NO¹⁴⁺ at a bond length of 2.5, 4pσ state: a lower bound for an excited state, by cutting at its nodes

An electron moves around two fixed nuclei on the z axis: A, of charge 8, at z = −1.25, and B, of charge 7, at z = 1.25. Its distances are a from A and b from B. In atomic units, without the constant Coulomb energy between A and B,
  H = −∇²/2 + V, with V = −8/a − 7/b.
Use the prolate spheroidal coordinates λ = 2(a + b)/5 and μ = 2(a − b)/5, and let p = λ² − μ², so that λ ≥ 1, −1 ≤ μ ≤ 1 and V = 4μ/(5p) − 12λ/p. The eigenfunctions with angular momentum 0 about the axis can be taken to be a function of λ times a function of μ. E is the energy of the one with two nodes in λ and one node in μ, named here by its united-atom limit. Numerically, E ≈ −4.89271 (computed). The task is to prove E ≥ −4.9 without a basis set.

On functions of λ and μ, 3.125p(H + 4.9) acts as the sum of
  L = −(λ² − 1)∂²/∂λ² − 2λ∂/∂λ + 15.3125λ² − 37.5λ and
  M = −(1 − μ²)∂²/∂μ² + 2μ∂/∂μ + 2.5μ − 15.3125μ².
Let F be L's eigenvalue with two nodes, and G be M's with one node. If −4.9 is replaced by a higher energy, F + G falls, because p > 0, and it vanishes at E. So the claim is that F + G ≥ 0. Numerically F ≈ 6.5339 and G ≈ −6.4808, so the two lower bounds can afford to lose 0.0531 between them.

To bound an eigenvalue with n nodes, cut the range at any n points. Vanishing there is n conditions, so by the min–max principle the eigenvalue is at least the lowest of the pieces' own lowest eigenvalues, for functions that vanish at the cuts. Nothing is lost if the cuts are at the true nodes. By Barta's inequality, a piece's lowest eigenvalue is at least the infimum of w = Lφ/φ, or Mφ/φ, for any smooth φ that is positive inside it. Take φ to be exp(−S) times a factor that vanishes at the cuts, with separate coefficients in S on each piece. Each round works on one variable, and first tries moving its cuts, if any are free to move. If there are none, or that wins back too little of the loss, it adds a term instead. The terms to try are drawn at random from a short list, with some constants sized from the computed mean of λ on its outermost piece. They are judged by the total over the pieces, since moving the cuts can share out a gain. Optimized values are only computed. The losses come from the printed numbers, as does the final percentage, which is rounded up.

A hydrogen-like 4p orbital with this energy has its radial nodes at r ≈ 0.441 and 1.16. At that distance from the axis in the midplane, λ = √(1 + 0.64r²), so first cut at λ = 1.1 and 1.4.
On 1 ≤ λ ≤ 1.1, with φ = (1.1 − λ) exp(−αλ),
  w = −α²(λ² − 1) + (2α − 37.5)λ + 15.3125λ² − 2α(λ² − 1)/(1.1 − λ) + 2λ/(1.1 − λ).
The best choice is α ≈ 4.81, for which inf w ≈ 7.2.
On 1.1 ≤ λ ≤ 1.4, with φ = (1.4 − λ)(λ − 1.1) exp(−αλ),
  w = −α²(λ² − 1) + (2α − 37.5)λ + 15.3125λ² − (2 + 5λ − 6λ²)/((1.4 − λ)(λ − 1.1)) + 2α(2.5 − 2λ)(λ² − 1)/((1.4 − λ)(λ − 1.1)).
The best choice is α ≈ 3.90, for which inf w ≈ 28.0.
On λ ≥ 1.4, with φ = (λ − 1.4) exp(−αλ),
  w = −α²(λ² − 1) + (2α − 37.5)λ + 15.3125λ² + 2α(λ² − 1)/(λ − 1.4) − 2λ/(λ − 1.4).
The best choice is α ≈ 2.54, for which inf w ≈ −4.3.

First cut μ at the node of the united atom's spherical harmonic, μ = 0.
On −1 ≤ μ ≤ 0, with φ = −μ exp(−αμ),
  w = 2α(1 − μ²)/μ + 2 − α²(1 − μ²) + (2.5 − 2α)μ − 15.3125μ².
The best choice is α ≈ 0.000, for which inf w ≈ −15.8.
On 0 ≤ μ ≤ 1, with φ = μ exp(−αμ),
  w = 2α(1 − μ²)/μ + 2 − α²(1 − μ²) + (2.5 − 2α)μ − 15.3125μ².
The best choice is α ≈ 0.000, for which inf w ≈ −10.8.

Round 1. The bounds lose 11 on F and 9.3 on G, so work on F. An attempt to move the cuts stalls far from equal bounds. The piece whose bound is furthest below its own computed level is 1.1 ≤ λ ≤ 1.4, where the best S is about 4λ, for which w is 63, 31, 28, 34 and 89 at λ = 1.12, 1.18, 1.25, 1.32 and 1.38. Try another term in S:
  term | inf w on each piece
  ln(1 + λ) | 7.4, 30.8, −3.0
  1/λ | 7.4, 31.2, −1.8
  ln(λ) | 7.4, 31.0, −2.4
  1/(1 + λ) | 7.4, 30.9, −2.2
  1/(3 + λ) | 7.4, 30.8, −2.9
Keep 1/λ, which has the highest total, so that S = αλ + β/λ.

Round 2. The bounds lose 8.3 on F and 9.3 on G, so work on G. The lowest piece is −1 ≤ μ ≤ 0. A piece's level rises as it shrinks, so adjust the cut numerically, towards equal bounds. Rounded, the new cut is at μ = −0.5, and inf w on the pieces is −12.5 and −12.8.

Round 3. The bounds lose 8.3 on F and 6.3 on G, so work on F. The lowest piece is λ ≥ 1.4. A piece's level rises as it shrinks, so adjust the cuts numerically, towards equal bounds. Rounded, the new cuts are at λ = 1.1036 and 1.5806, and inf w on the pieces is 6.369, 6.368 and 6.365.

Round 4. The bounds lose 0.17 on F and 6.3 on G, so work on G. An attempt to move the cut gains little. The piece whose bound is furthest below its own computed level is −0.5 ≤ μ ≤ 1, where the best S is about 0.67μ, for which w is 0.0, 2.1, 0.8, −3.2 and −10.0 at μ = −0.4, −0.1, 0.3, 0.6 and 0.9. Try another term in S:
  term | inf w on each piece
  μ⁶ | −10.3, −9.2
  μ² | −9.8, −6.8
  ln(2 + μ) | −10.0, −6.5
  1/(2 + μ) | −10.1, −6.5
Keep ln(2 + μ), which has the highest total, so that S = αμ + β ln(2 + μ).

Round 5. The bounds lose 0.17 on F and 3.5 on G, so work on G. The lowest piece is −1 ≤ μ ≤ −0.5. A piece's level rises as it shrinks, so adjust the cut numerically, towards equal bounds. Rounded, the new cut is at μ = −0.72, and inf w on the pieces is −6.478 and −6.586.

Round 6. The bounds lose 0.17 on F and 0.11 on G, so work on F. An attempt to move the cuts gains little. The piece whose bound is furthest below its own computed level is λ ≥ 1.5806, where the best S is about 3.5073λ + 5.27/λ, for which w is 34.77, 7.42, 6.41, 6.41 and 9.45 at λ = 1.61, 1.77, 2.09, 2.89 and 4.48. Try another term in S:
  term | inf w on each piece
  ln(3 + λ) | 6.391, 6.413, 6.497
  ln(λ) | 6.391, 6.414, 6.512
  λ² | 6.391, 6.411, 6.365
  ln(1 + λ) | 6.391, 6.414, 6.506
On the unbounded piece, λ² or λ³ would send w to −∞, so neither is ever used there, and the last entry in such a row is just the old bound.
Keep ln(λ), which has the highest total, so that S = αλ + β/λ + γ ln(λ).

Round 7. The bounds lose 0.14 on F and 0.11 on G, so work on F. The lowest piece is 1 ≤ λ ≤ 1.1036. A piece's level rises as it shrinks, so adjust the cuts numerically, towards equal bounds. Rounded, the new cuts are at λ = 1.10336 and 1.57944, and inf w on the pieces is 6.456, 6.455 and 6.455.

Round 8. The bounds lose 0.079 on F and 0.11 on G, so work on G. An attempt to move the cut gains little. The piece whose bound is furthest below its own computed level is −0.72 ≤ μ ≤ 1, where the best S is about −6.116μ + 10.6 ln(2 + μ), for which w is −4.56, −6.32, −5.53, −6.10 and −6.58 at μ = −0.6, −0.3, 0.1, 0.5 and 0.9. Try another term in S:
  term | inf w on each piece
  μ³ | −6.4003, −6.4980
  1/(2 − μ) | −6.3855, −6.5161
  μ⁶ | −6.3919, −6.5273
Keep μ³, which has the highest total, so that S = αμ + β ln(2 + μ) + γμ³.

Round 9. The bounds lose 0.079 on F and 0.017 on G, so work on F. An attempt to move the cuts gains little. The piece whose bound is furthest below its own computed level is λ ≥ 1.57944, where the best S is about 2.83976λ + 8.69/λ + 3 ln(λ), for which w is 20.910, 6.702, 6.538, 6.805 and 24.603 at λ = 1.61, 1.77, 2.09, 2.89 and 4.48. Try another term in S:
  term | inf w on each piece
  1/(3 + λ) | 6.457, 6.455, 6.588
  ln(1 + λ) | 6.457, 6.455, 6.509
  λ³ | 6.457, 6.455, 6.455
  1/(1 + λ) | set aside, as the coefficients grow too large
  λ² | 6.457, 6.455, 6.455
Keep 1/(3 + λ), which has the highest total of the rest, so that S = αλ + β/λ + γ ln(λ) + δ/(3 + λ).

Round 10. The bounds lose 0.079 on F and 0.017 on G, so work on F. The lowest piece is 1.10336 ≤ λ ≤ 1.57944. A piece's level rises as it shrinks, so adjust the cuts numerically, towards equal bounds. Rounded, the new cuts are at λ = 1.10313 and 1.57804, and inf w on the pieces is 6.5201, 6.5186 and 6.5188.

The bounds are now about 6.5186 and −6.4980, whose sum is safely positive. So it is enough to prove F ≥ 6.51 and G ≥ −6.51. On each piece, try subsets of the terms, and keep the fewest that leave room for rounding. Round their coefficients one at a time, optimizing the rest again. With these rounded coefficients, each piece's inequality is one for a polynomial on an interval, and is proved by Bernstein subdivision:
  1 ≤ λ ≤ 1.10313: φ = (1.10313 − λ) exp(−S) with S = 23.806λ + 12.1 ln(λ) + 500/(3 + λ) gives w ≥ 6.51
  1.10313 ≤ λ ≤ 1.57804: φ = (1.57804 − λ)(λ − 1.10313) exp(−S) with S = 3.787λ − 0.343/λ − 1.2 ln(λ) gives w ≥ 6.51
  λ ≥ 1.57804: φ = (λ − 1.57804) exp(−S) with S = −1.123λ + 47.25/λ + 86.2 ln(λ) + 700/(3 + λ) gives w ≥ 6.51
  −1 ≤ μ ≤ −0.72: φ = (−0.72 − μ) exp(−S) with S = 0.77μ + 0.46μ³ gives w ≥ −6.51
  −0.72 ≤ μ ≤ 1: φ = (0.72 + μ) exp(−S) with S = −6.874μ + 12 ln(2 + μ) + 0.1μ³ gives w ≥ −6.51
Hence F + G ≥ 0, and E ≥ −4.9, which is within 0.15% of the computed E.